15 strictly correlated electrons in a dome-shaped cloud

In continuous three-dimensional space, 15 electrons have a density ρ ∝ (1 − r²/4)³ for r < 2. Pairs at distance d repel with w = exp(−d/5)/d. V is the least mean repulsion of any plan, a joint distribution of the 15 positions with density ρ.

Bounds on V are rounded outwards (lower ones down, upper ones up), and percentages come from the printed numbers unless stated otherwise.

A first bound uses only ∫r²ρ = 15·(12/11) = 180/11. As Σ_{i<j} d² = 15Σ|r_i|² − |Σr_i|², the mean d² of the 105 pairs is at most (1/7)·(180/11) ≈ 2.34, and since w is falling and convex in d², V is at least 105 times w at that d²: V ≥ 50.5.

Upper bounds. The mean number N(r) within r is 1, 2, … at r = 0.446, 0.574, 0.669, 0.750, 0.822, 0.890, 0.955, 1.02, 1.08, 1.15, 1.22, 1.30, 1.39, 1.51. Cut ρ into 1500 thin shells of equal weight, deal them into 100 equally likely configurations, optimize each one's angles and rotate it at random. Placing electrons at N(r) = t, 1 + t, 2 + t, … for 0 < t < 1 gives V ≤ 62.354, the zigzag t, 2 − t, 2 + t, 4 − t, 4 + t, … gives 62.270, and annealing the deal gives 62.250 (22 s).

Lower bounds. Suppose w ≥ g = u(r) + u(r′) + Σ_{l≤L} K_l(r, r′) P_l(cos θ) at all radii and mutual angles θ, where each kernel K_l is positive semidefinite. Summed over all pairs and self-pairs, its term is a sum of squared multipole moments, which average at least those of ρ (zero for l > 0). So V ≥ 14∫ρu + ½∬ρρK₀ − ½Σ∫ρK_l(r, r). A semidefinite program finds g in 20 radial splines, and interval arithmetic checks it everywhere, lowering it slightly where needed. Gaps to the best plan are relative to its repulsion:
L | unknowns | V ≥ | gap | time | g at r = r′ = 0.99
0 | 210 | 39.679 | 36% | 5 s | 0.340
1 | 420 | 56.765 | 8.8% | 7 s | 0.538 + 0.301 cos θ
2 | 630 | 60.427 | 2.9% | 9 s | 0.603 + 0.406 cos θ + 0.142 P₂
3 | 840 | 61.945 | 0.49% | 9 s | 0.648 + 0.489 cos θ + 0.240 P₂ + 0.088 P₃
4 | 1050 | 62.182 | 0.11% | 13 s | 0.666 + 0.523 cos θ + 0.288 P₂ + 0.125 P₃ + 0.034 P₄
6 | 1470 | 62.185 | 0.10% | 19 s | 0.668 + 0.527 cos θ + 0.293 P₂ + 0.129 P₃ + 0.037 P₄ + 0.001 P₅
Terms of g under 0.0005 in size are left out.

So 62.185 ≤ V ≤ 62.250. What follows is uncertified. In the best plan, multipole fluctuations account for 6% of the unrounded gap (l = 2), 8% (l = 3) and 6% (l = 4). The rest is any other l, w − g on the plan's pairs, and discretization.

The bound's derivative approximates the Kantorovich potential v = δV/δρ; a trap −v would balance the repulsion. The last three columns are averages over the best plan, for an electron at r and for the count within r:
r | N(r) | ρ | v − v(1.7) | outward force | distance to nearest neighbour | count's variance
0.26 | 0.21 | 2.8 | 7.20 | 2.7 | 0.79 | 0.2
0.37 | 0.59 | 2.6 | 6.84 | 3.7 | 0.81 | 0.2
0.59 | 2.16 | 2.2 | 5.84 | 5.3 | 0.81 | 0.6
0.72 | 3.62 | 1.9 | 5.12 | 6.0 | 0.81 | 0.9
0.84 | 5.26 | 1.6 | 4.40 | 6.1 | 0.85 | 0.6
0.94 | 6.76 | 1.4 | 3.79 | 6.1 | 0.81 | 2.4
1 | 7.69 | 1.2 | 3.43 | 6.0 | 0.88 | 2.0
1.1 | 9.24 | 1.0 | 2.84 | 5.8 | 0.92 | 0.5
1.2 | 10.70 | 0.77 | 2.28 | 5.4 | 0.98 | 1.2
1.4 | 13.08 | 0.39 | 1.26 | 4.7 | 1.1 | 0.2
1.6 | 14.48 | 0.14 | 0.384 | 4.0 | 1.1 | 0.3
1.7 | 14.81 | 0.063 | 0 | 3.7 | 1.2 | 0.2

How closely the rounded series for g follow w at r = r′ = 0.99 (rounded and not yet lowered, they can slightly exceed it):
θ | w | L = 1 | L = 2 | L = 4 | L = 6
15° | 3.674 | 0.829 | 1.123 | 1.554 | 1.570
30° | 1.761 | 0.799 | 1.043 | 1.340 | 1.350
45° | 1.134 | 0.751 | 0.926 | 1.072 | 1.076
60° | 0.829 | 0.689 | 0.788 | 0.827 | 0.828
75° | 0.652 | 0.616 | 0.651 | 0.648 | 0.648
90° | 0.540 | 0.538 | 0.532 | 0.535 | 0.535
105° | 0.465 | 0.460 | 0.441 | 0.464 | 0.464
120° | 0.414 | 0.388 | 0.382 | 0.413 | 0.414
150° | 0.357 | 0.277 | 0.340 | 0.353 | 0.354
180° | 0.340 | 0.237 | 0.339 | 0.340 | 0.341

Each program's dual is a relaxed pair distribution. In any plan 15 + 2⟨Σ_{i<j} P_l(cos θ)⟩ is a mean square, but these distributions need to keep it nonnegative only for l ≤ L:
l | L = 1 | L = 2 | L = 4 | L = 6 | plan
1 | 0.3 | 0.03 | 0.03 | 0.02 | 0.05
2 | −86 | 1.4 | 0.6 | 0.7 | 1.1
3 | 36 | −79 | 3.0 | 3 | 2.6
4 | 85 | 91 | 1.5 | 1.2 | 1.1
5 | −9 | 5 | −6 | 1.0 | 1.7
6 | −37 | 62 | 69 | 68 | 58